N-representability conditions along a potential curve: starting from two Si–H σ bonds and one unpaired electron of the radical [AlH][SiH3] with its Si–H6 bond stretched to 1.65 Å

We compare three geometries.
A. The radical AlH₄Si (SMILES [AlH][SiH3]), with its Si–H6 bond stretched from 1.47 to 1.65 Å. Bond lengths in Å: Si–H4 1.49.
B. The radical AlH₄Si, with its Si–H6 bond stretched from 1.47 to 2.30 Å. Bond lengths in Å: Si–H4 1.49.
C. The radical AlH₄Si, with its Si–H6 bond stretched from 1.47 to 3.20 Å. Bond lengths in Å: Si–H4 1.49.

We keep 5 electrons in 5 localized ROHF/def2-SVP orbitals of the doublet, and freeze the other 26. Filled in the mean field: 1 = σ(Si–H4), 2 = σ(Si–H6). Half filled: 3 = sp(Al). Empty: 4 = σ*(Si–H6), 5 = σ*(Si–H4).

H = Σ h_pq E_pq + ½ Σ (pq|rs)(E_pq E_rs − δ_qr E_ps), where E_pq = a_p†a_q + b_p†b_q, and a and b annihilate up and down electrons. Our bounds are for this finite model, defined by these rounded integrals, with h_pq = h_qp, (pq|rs) = (qp|rs) = (rs|pq) and all others zero. Repulsion integrals under 12 were replaced by their mean field. All energies are in millihartree. H leaves out the nuclear repulsion and the frozen electrons' energy, which change with the geometry, so only the gaps can be compared between geometries. Each integral is given at A/B/C.
h11 = −1798/−1753/−1709, h22 = −1713/−1408/−1185, h33 = −941/−935/−948, h44 = −1201/−1197/−1122, h55 = −1172/−1116/−1081, h12 = −57/−36/−19, h13 = 2/3/3, h14 = −56/−43/−27, h15 = 10/26/39, h23 = −19/−14/14, h24 = −36/−77/−110, h25 = −62/−60/−49, h34 = 59/62/66, h35 = −4/−2/0, h45 = −74/−80/−71
(11|11) = 577/576/575, (11|22) = 262/230/201, (11|33) = 168/170/172, (11|44) = 290/272/265, (11|55) = 481/484/485, (22|22) = 539/426/336, (22|33) = 151/148/168, (22|44) = 472/392/306, (22|55) = 287/247/214, (33|33) = 346/335/294, (33|44) = 168/169/190, (33|55) = 173/174/176, (44|44) = 456/398/327, (44|55) = 307/285/273, (55|55) = 452/456/458
(14|14) = 15/14/15, (15|15) = 112/113/114, (23|23) = 0/12/40, (24|24) = 115/117/104, (25|25) = 15/12/0, (34|34) = 0/16/35, (45|45) = 20/18/17
(11|15) = −88/−85/−84, (11|23) = 0/0/−17, (11|24) = 46/59/70, (11|25) = 31/30/30, (11|45) = 25/15/0, (22|14) = 28/22/14, (22|15) = 39/30/22, (22|23) = 35/38/55, (22|24) = −71/−58/−45, (22|34) = −39/−45/−56, (22|45) = 19/17/15, (33|23) = −16/−24/−36, (33|24) = 15/16/0, (33|34) = 26/34/41, (44|14) = 19/15/0, (44|15) = 40/36/34, (44|23) = 26/27/25, (44|24) = −57/−32/0, (44|34) = −33/−37/−36, (44|45) = 12/0/0, (55|15) = −62/−63/−65, (55|23) = 0/0/−17, (55|24) = 48/62/73, (55|25) = 19/20/23, (55|45) = 14/0/0
(12|15) = 0/0/12, (14|45) = 12/12/14, (15|24) = 0/12/14, (23|24) = −18/−27/−45, (23|34) = 0/0/−32, (24|34) = 14/18/26, (25|45) = 14/12/0

We want one set of conditions that bounds the energy E of the lowest doublet well at all three geometries. Which are needed where? The variational 2-RDM (two-electron reduced density matrix) lower bound, or bootstrap, is a semidefinite program. Its unknowns are the one- and two-body moments (expectation values), and it minimizes ⟨H⟩ under conditions that the true state meets. The moments that it finds, the minimizer, need not be those of any state. They can be taken real, and averaged over spin rotations. For an open shell, averaging over rotations makes the program smaller but the bound weaker. We start with the sum rules ⟨N⟩ = 5, ⟨E_pq N⟩ = 5⟨E_pq⟩ and ⟨S²⟩ = ¾, and with ⟨O†O⟩ ≥ 0 for every O that removes two electrons (the P condition), adds two (Q) or moves one (G). At each step we try further conditions, going on to larger ones, up to a limit, if none gains much. We shortlist them by their results, and from that list keep the cheapest that lowers the largest gap at least three quarters as much as the best.

For orbital 1, say, α1 = a1†a1, β1 = b1†b1, α1′ = 1 − α1, n1 = E11, m1 = 2 − n1, q1 = n1 − 1, S1 is its spin, and z1, s1 and d1 project on zero, single and double occupation. Numbers are computed in floating point unless they are called proved. Proved bounds are rounded outwards. Unproved energies and gains can be off by 1 in their last digit, as we round them so that they add up. Working uses the printed numbers, an expectation value given without working uses the unrounded moments, and a 0 may be a small number rounded.

The upper bounds come from trial states. Their main configurations are given as the number of electrons in each orbital, with their weights rounded down.
At A, the lowest doublet eigenvector is at −5184.926, with 22100 97.8%, 20120 1.1%, 02102 0.83%, 20210 0.05%, 21020 0.02%.
At B, the lowest doublet eigenvector is at −4749.077, with 22100 94.1%, 20120 4.0%, 02102 0.81%, 20210 0.42%, 21020 0.14%, 21110 0.12%.
At C, the lowest doublet eigenvector is at −4444.907, with 22100 72.0%, 21110 13.4%, 20120 5.9%, 21200 5.5%, 20210 1.1%, 02102 0.63%.

Step 1. P, Q and G leave gaps of 0.655, 1.290 and 3.037.

We look at A. We show a few of the moments, rounded, in units of 10⁻⁴. We mostly pick ones that differ a lot from the trial state's, or that a test below depends on.
moment | meaning | trial state | minimizer
z1 | σ(Si–H4) empty | 86 | 91
m1m2 | holes in σ(Si–H4) times holes in σ(Si–H6) | 6 | 148
S1·S3 | spin correlation of σ(Si–H4) and sp(Al) | 0 | 39
S3·S4 | spin correlation of sp(Al) and σ*(Si–H6) | 0 | −57
S3·S5 | spin correlation of sp(Al) and σ*(Si–H4) | 0 | 36
E43 | an electron from sp(Al) to σ*(Si–H6) | 9 | 8
E51² | a pair from σ(Si–H4) to σ*(Si–H4) | −1835 | −1868
Against the trial state, the minimizer changes the terms of H that move no electrons by +1.26. Among the others, it saves most on moving a pair from σ(Si–H4) to σ*(Si–H4) (−0.37), then an electron from sp(Al) to σ*(Si–H6) (−0.29), then a pair from σ(Si–H4) to σ*(Si–H6) (−0.26).

To find the numbered tests, we scan thousands of simple inequalities at the minimizer, and pick a few that it breaks, favouring short ones with a large estimated gain.

(1) An odd number of electrons in sp(Al) leaves a net spin. With Y = q3 and T = 2 S1 − S3, Y + 2Tz is odd, so its square is at least 1, and averaging over rotations gives 3Y² + 4T² ≥ 3.
⟨Y²⟩ = ⟨1 − s3⟩ = 10000 − 9984 = 16
⟨T²⟩ = ⟨3 s1 + ¾ s3 − 4 S1·S3⟩ = 3(4) + ¾(9984) − 4(39) = 7344
⟨3Y² + 4T² − 3⟩ = 3(16) + 4(7344) − 30000 = −576, which is impossible. The trial state gives 23.2.

We look at B.
moment | meaning | trial state | minimizer
m1m2 | holes in σ(Si–H4) times holes in σ(Si–H6) | 22 | 201
m1n4 | holes in σ(Si–H4) times electrons in σ*(Si–H6) | 29 | 180
m2n4 | holes in σ(Si–H6) times electrons in σ*(Si–H6) | 1793 | 1866
S3·S4 | spin correlation of sp(Al) and σ*(Si–H6) | 2 | −29
E43 | an electron from sp(Al) to σ*(Si–H6) | 82 | 110
Against the trial state, the minimizer changes the terms of H that move no electrons by +2.47. Among the others, it saves most on moving an electron from sp(Al) to σ*(Si–H6) (−0.53), then two electrons from σ(Si–H6) to sp(Al) and σ*(Si–H6) (−0.51), then a pair from σ(Si–H4) to σ*(Si–H4) (−0.47).

(2) An odd number of electrons in σ(Si–H6), sp(Al) and σ*(Si–H6) leaves a net spin. With Y = m2 − q3 − n4 and T = S2 + S3 + S4, Y + 2Tz is odd, so 3Y² + 4T² ≥ 3.
⟨Y²⟩ = ⟨1 + m2 + n4 + 2 z2 − s3 + 2 d4 − 2 m2q3 − 2 m2n4 + 2 q3n4⟩ = 10000 + 986 + 959 + 2(481) − 9923 + 2(458) − 2(106) − 2(1866) + 2(32) = 20
⟨T²⟩ = ⟨¾ s2 + ¾ s3 + ¾ s4 + 2 S2·S3 + 2 S2·S4 + 2 S3·S4⟩ = ¾(24) + ¾(9923) + ¾(43) + 2(−11) + 2(−5) + 2(−29) = 7402.5
⟨3Y² + 4T² − 3⟩ = 3(20) + 4(7402.5) − 30000 = −330, which is impossible. The trial state gives 56. Mixing in 330/386 ≈ 85% of the trial state would repair it, so alone it can close at most that much of the gap.

We look at C.
moment | meaning | trial state | minimizer
m1m2 | holes in σ(Si–H4) times holes in σ(Si–H6) | 74 | 322
m1n4 | holes in σ(Si–H4) times electrons in σ*(Si–H6) | 73 | 327
m2n4 | holes in σ(Si–H6) times electrons in σ*(Si–H6) | 4038 | 4259
S3·S5 | spin correlation of sp(Al) and σ*(Si–H4) | −15 | 42
E42² | a pair from σ(Si–H6) to σ*(Si–H6) | −4177 | −4607
Against the trial state, the minimizer changes the terms of H that move no electrons by +5.03. Among the others, it saves most on moving a pair from σ(Si–H6) to σ*(Si–H6) (−4.47), then an electron from σ(Si–H6) to sp(Al) (−2.59), then a pair from σ(Si–H4) to σ*(Si–H4) (−1.48).

Erdahl's T1 condition is ⟨O†O + OO†⟩ ≥ 0 for any sum O of products of three annihilators. The three-body terms cancel.
(3) This tests the amplitude for moving an electron from σ(Si–H4) to sp(Al) with the T1 operators u = a2a3a4 and v = a1a2a4, writing (u,v) for ⟨u†v + vu†⟩.
(u,u) = ⟨α2α3α4 + α2′α3′α4′⟩ = ⟨¼ m2 + ¼ n4 − ¼ m2q3 − ¼ m2n4 + ¼ q3n4 + ⅓ S2·S3 + ⅓ S2·S4 + ⅓ S3·S4⟩ = ¼(3426) + ¼(2761) − ¼(823) − ¼(4259) + ¼(34) + ⅓(−439) + ⅓(245) + ⅓(−785) ≈ −42, which is already impossible
(v,v) = ⟨α1α2α4 + α1′α2′α4′⟩ = ⟨½ n4 + ¼ m1m2 − ¼ m1n4 − ¼ m2n4 + ⅓ S1·S2 + ⅓ S1·S4 + ⅓ S2·S4⟩ = ½(2761) + ¼(322) − ¼(327) − ¼(4259) + ⅓(9) + ⅓(2) + ⅓(245) ≈ 400
(u,v) = ⟨a3†a1α2′ − a3†a1α4⟩ = ⟨⅙ E31m2 − ⅙ E31n4 + ⅙ E32E21 + ⅙ E41E34⟩ = ⅙(242) − ⅙(249) + ⅙(1) + ⅙(−321) = −54.5
For O = 9u + v, (O,O) = 81(−42) + 400 + 18(−54.5) = −3983, which is impossible. The trial state gives 987.

(4) The spin of sp(Al) can couple to σ*(Si–H4) only while that holds one electron, and S3·S5 is −¾ in a singlet and ¼ in a triplet. So S3·S5 ≤ ¼ s5.
⟨¼ s5 − S3·S5⟩ = ¼(45) − 42 ≈ −31, which is impossible. The trial state gives 25. So alone it can close at most 31/56 ≈ 55% of the gap.

T2 is like T1, but for products of a creator followed by two annihilators. T2′ extends T2 by letting each of its two squares add its own single annihilators, on any of the same orbitals, to O. Braces limit O to some orbitals. Three sets in braces give the orbitals for each of O's three factors. Doublet or quartet limits O to that spin. We can ask that a few orbitals have a positive reduced density matrix, with only the electron numbers and spins that the other orbitals can complete. Its higher moments are new unknowns, shared with any other condition on those orbitals.
A condition's cost is its number of Lagrange multipliers: one for an equation or inequality, and r(r + 1)/2 for each spin block with r rows, which makes 1000 for P, Q and G. Its gain is the rise in the bound when we add it and solve again.
To search for good orbitals for a type of condition, we estimate the gains of many choices at one geometry, solve with up to three of the most promising, and list the best at that geometry. Other candidates may just take the orbitals of a numbered test. In all we solve with 26 conditions, and list 14.
condition | cost | gain at A | gain at B | gain at C | largest gap
(1) alone | 1 | 0.047 | 0.009 | 0.037 | 3.000
(2) alone | 1 | 0.098 | 0.019 | 0.274 | 2.763
(4) alone | 1 | 0.042 | 0.007 | 0.054 | 2.983
(3) with any coefficients | 3 | 0.102 | 0.031 | 0.364 | 2.673
T1 on {1,2} | 3 | 0.000 | 0.000 | 0.000 | 3.037
T1 on {2}{4}{1,3} | 13 | 0.105 | 0.051 | 0.364 | 2.673
density matrix of {3,5} | 15 | 0.043 | 0.008 | 0.082 | 2.955
(4) for every choice of orbitals | 20 | 0.105 | 0.024 | 0.165 | 2.872
T1 on {2,3,4} | 37 | 0.126 | 0.244 | 0.784 | 2.253
quartet T2 on {2,3,4} | 45 | 0.171 | 0.281 | 0.505 | 2.532
quartet T1 | 55 | 0.188 | 0.285 | 0.767 | 2.270
T2′ on {1}†{2}{1,4} | 58 | 0.023 | 0.054 | 0.022 | 3.015
density matrix of {2,3,4} | 103 | 0.197 | 0.344 | 0.966 | 2.071
T2′ on {3,4}†{2}{2,3,4} | 146 | 0.089 | 0.024 | 0.270 | 2.767
We keep T1 on {2,3,4}, and the gaps become 0.529, 1.046 and 2.253.

Step 2. The largest gap is at C.
moment | meaning | trial state | minimizer
m1m2 | holes in σ(Si–H4) times holes in σ(Si–H6) | 74 | 297
m1n4 | holes in σ(Si–H4) times electrons in σ*(Si–H6) | 73 | 297
m2n4 | holes in σ(Si–H6) times electrons in σ*(Si–H6) | 4038 | 4193
E42² | a pair from σ(Si–H6) to σ*(Si–H6) | −4177 | −4311
E41E35 | electrons from σ(Si–H4) to σ*(Si–H6) and from σ*(Si–H4) to sp(Al) | −13 | −66

(5) This tests the amplitude for moving an electron from σ(Si–H4) to sp(Al) with the T1 operators u = a2a3a4, v = a1a2a4 and w = a2a4a5.
(u,u) = ⟨α2α3α4 + α2′α3′α4′⟩ = ⟨¼ m2 + ¼ n4 − ¼ m2q3 − ¼ m2n4 + ¼ q3n4 + ⅓ S2·S3 + ⅓ S2·S4 + ⅓ S3·S4⟩ = 0
(v,v) = ⟨α1α2α4 + α1′α2′α4′⟩ = ⟨½ n4 + ¼ m1m2 − ¼ m1n4 − ¼ m2n4 + ⅓ S1·S2 + ⅓ S1·S4 + ⅓ S2·S4⟩ = 450
(w,w) = ⟨α2α4α5 + α2′α4′α5′⟩ = ⟨½ m2 − ¼ m2n4 − ¼ m2n5 + ¼ n4n5 + ⅓ S2·S4 + ⅓ S2·S5 + ⅓ S4·S5⟩ = 791
(u,v) = ⟨a3†a1α2′ − a3†a1α4⟩ = ⟨⅙ E31m2 − ⅙ E31n4 + ⅙ E32E21 + ⅙ E41E34⟩ = −87
(u,w) = ⟨a5†a3α2′ − a5†a3α4⟩ = ⟨⅙ E53m2 − ⅙ E53n4 + ⅙ E52E23 + ⅙ E43E54⟩ = −79
(v,w) = ⟨−a5†a1α2′ + a5†a1α4⟩ = ⟨−⅙ E51m2 + ⅙ E51n4 − ⅙ E52E21 − ⅙ E41E54⟩ = 7
For O = 13u + 2v + w, (O,O) = 169(0) + 4(450) + 791 + 52(−87) + 26(−79) + 4(7) = −3959, which is impossible. The trial state gives 2028. So alone it can close at most 3959/5987 ≈ 66% of the gap.

(6) This tests the amplitude for moving two electrons from σ(Si–H4) and σ*(Si–H4) to sp(Al) and σ*(Si–H6) with the T2′ operators u = E35a1, v = a1E14 and w = n5a4.
(u,u) = ⟨½ m1 + ½ n5 + ½ m1q3 − ½ m1n5 − ½ q3n5 − 2 S3·S5⟩ = ½(229) + ½(249) + ½(28) − ½(410) − ½(19) − 2(3) = 32.5
(v,v) = ⟨m1 − z1 − 2 S1·S4⟩ = 229 − 104 − 2(−11) = 147
(w,w) = ⟨n5 + 2 d5⟩ = 249 + 2(99) = 447
(u,v) = ⟨E41E35⟩ = −66
(u,w) = ⟨−½ E41E35⟩ = −½(−66) = 33
(v,w) = ⟨½ m1n5⟩ = ½(410) = 205
For O = 2u + 2v − w, (O,O) = 4(32.5) + 4(147) + 447 + 8(−66) − 4(33) − 4(205) = −315, which is impossible. The trial state gives 207. So alone it can close at most 315/522 ≈ 60% of the gap.

We solve with 19 conditions, and list 9.
condition | cost | gain at A | gain at B | gain at C | largest gap
(6) alone | 1 | 0.000 | 0.000 | 0.011 | 2.242
(5) alone | 1 | 0.001 | 0.013 | 0.189 | 2.064
quartet T1 on {1,2,3,4} | 10 | 0.004 | 0.012 | 0.165 | 2.088
density matrix of {1,4} | 15 | 0.002 | 0.001 | 0.014 | 2.239
T1 on {1,4,5} | 37 | 0.070 | 0.153 | 0.268 | 1.985
T2′ on {1,4}†{1}{3,4} | 115 | 0.005 | 0.028 | 0.079 | 2.174
T1 on {1,2,4,5} | 220 | 0.298 | 0.536 | 0.851 | 1.402
density matrices of {1,2,4}, {1,4,5} and {2,3,4} | 309 | 0.402 | 0.640 | 1.086 | 1.167
T2 on {1,2,3,4}†{4}{1,2,3} | 378 | 0.176 | 0.211 | 0.396 | 1.857
We keep T1 on {1,2,4,5}, and the gaps become 0.231, 0.510 and 1.402.

Step 3. The largest gap is at C.
moment | meaning | trial state | minimizer
m1m2 | holes in σ(Si–H4) times holes in σ(Si–H6) | 74 | 184
m2n4 | holes in σ(Si–H6) times electrons in σ*(Si–H6) | 4038 | 4132
m2q3 | holes in σ(Si–H6) times excess electrons in sp(Al) | 789 | 830
S1·S3 | spin correlation of σ(Si–H4) and sp(Al) | −5 | 27
E42² | a pair from σ(Si–H6) to σ*(Si–H6) | −4177 | −4271

(7) This tests the amplitude for moving an electron from sp(Al) to σ*(Si–H4) with the T1 operators u = a2a3a4 and v = a2a4a5.
(u,u) = ⟨α2α3α4 + α2′α3′α4′⟩ = ⟨¼ m2 + ¼ n4 − ¼ m2q3 − ¼ m2n4 + ¼ q3n4 + ⅓ S2·S3 + ⅓ S2·S4 + ⅓ S3·S4⟩ = 0
(v,v) = ⟨α2α4α5 + α2′α4′α5′⟩ = ⟨½ m2 − ¼ m2n4 − ¼ m2n5 + ¼ n4n5 + ⅓ S2·S4 + ⅓ S2·S5 + ⅓ S4·S5⟩ = 784
(u,v) = ⟨a5†a3α2′ − a5†a3α4⟩ = ⟨⅙ E53m2 − ⅙ E53n4 + ⅙ E52E23 + ⅙ E43E54⟩ = −81
For O = 14u + v, (O,O) = 196(0) + 784 + 28(−81) = −1484, which is impossible. The trial state gives 1436.

We solve with 16 conditions, and list 10.
condition | cost | gain at A | gain at B | gain at C | largest gap
(7) with any coefficients | 3 | 0.001 | 0.001 | 0.071 | 1.331
T1 on {2}{4}{3,5} | 13 | 0.001 | 0.011 | 0.071 | 1.331
quartet T1 | 55 | 0.011 | 0.079 | 0.298 | 1.104
density matrix of {2,3,4} | 103 | 0.066 | 0.123 | 0.216 | 1.186
quartet T2 on {2,3,4}†{1,3,4}{2,3,4} | 171 | 0.058 | 0.094 | 0.215 | 1.187
density matrices of {1,2,3}, {1,3,4} and {2,3,4} | 309 | 0.093 | 0.174 | 0.358 | 1.044
density matrices of {1,2,3}, {1,3,4}, {1,3,5} and {2,3,4} | 412 | 0.098 | 0.196 | 0.372 | 1.030
T2 on {2,3,4}†{2,4}{1,3,4} | 681 | 0.059 | 0.095 | 0.204 | 1.198
density matrix of {1,2,3,4} | 750 | 0.188 | 0.339 | 0.767 | 0.635
all of T1 | 875 | 0.187 | 0.396 | 0.953 | 0.449
We keep the density matrix of {1,2,3,4}, and the gaps become 0.043, 0.171 and 0.635.

Step 4. The largest gap is at C.
moment | meaning | trial state | minimizer
m2 | holes in σ(Si–H6) | 3406 | 3473
s3 | sp(Al) singly occupied | 9265 | 9219
S3·S5 | spin correlation of sp(Al) and σ*(Si–H4) | −15 | 0
E32 | an electron from σ(Si–H6) to sp(Al) | −2797 | −2855
E43 | an electron from sp(Al) to σ*(Si–H6) | −2137 | −2199

We solve with 9 conditions, and list 6.
condition | cost | gain at A | gain at B | gain at C | largest gap
quartet T1 | 55 | 0.005 | 0.017 | 0.029 | 0.606
density matrices of {1,4,5} and {2,3,5} | 206 | 0.014 | 0.030 | 0.114 | 0.521
quartet T2 on {1,2,3,4,5}†{1,4,5}{2,4,5} | 465 | 0.003 | 0.029 | 0.107 | 0.528
all of T1 | 875 | 0.031 | 0.118 | 0.354 | 0.281
T2′ on {2,3,4,5}†{1,2}{1,2,4} | 981 | 0.008 | 0.042 | 0.153 | 0.482
quartet T2 | 1275 | 0.024 | 0.074 | 0.179 | 0.456
We keep all of T1, and the gaps become 0.012, 0.053 and 0.281.

The non-parallelity error, the largest gap less the smallest, has gone from 2.382 to 0.269. For comparison, P, Q and G would leave 0.044, 0.114 and 0.449 with all of T1 at a cost of 875, or 0.003, 0.019 and 0.070 with all of T2′ at a cost of 10455.

For the member of the multiplet with Sz = S, which S₊ annihilates, instead of the average over rotations, P, Q and G alone would cost 2795 and leave an energy gap of 0.297 at A, 0.565 at B and 1.058 at C.

For the conditions that we kept, the Lagrange multipliers write H as a constant plus terms with nonnegative expectation values (a sum-of-squares certificate, too long to print). Rounding them and the trial states, checking in exact arithmetic and rounding the result outwards proves −5184.939 ≤ E(A) ≤ −5184.926, −4749.130 ≤ E(B) ≤ −4749.076 and −4445.188 ≤ E(C) ≤ −4444.906.
Evaluating the certificate in the trial state shows where the remaining gap at C is, rounded so as to add up: 0.019 in P, 0.011 in Q, 0.100 in G, 0.038 in the density matrix of {1,2,3,4} and 0.113 in all of T1. The other conditions have under 0.001 each.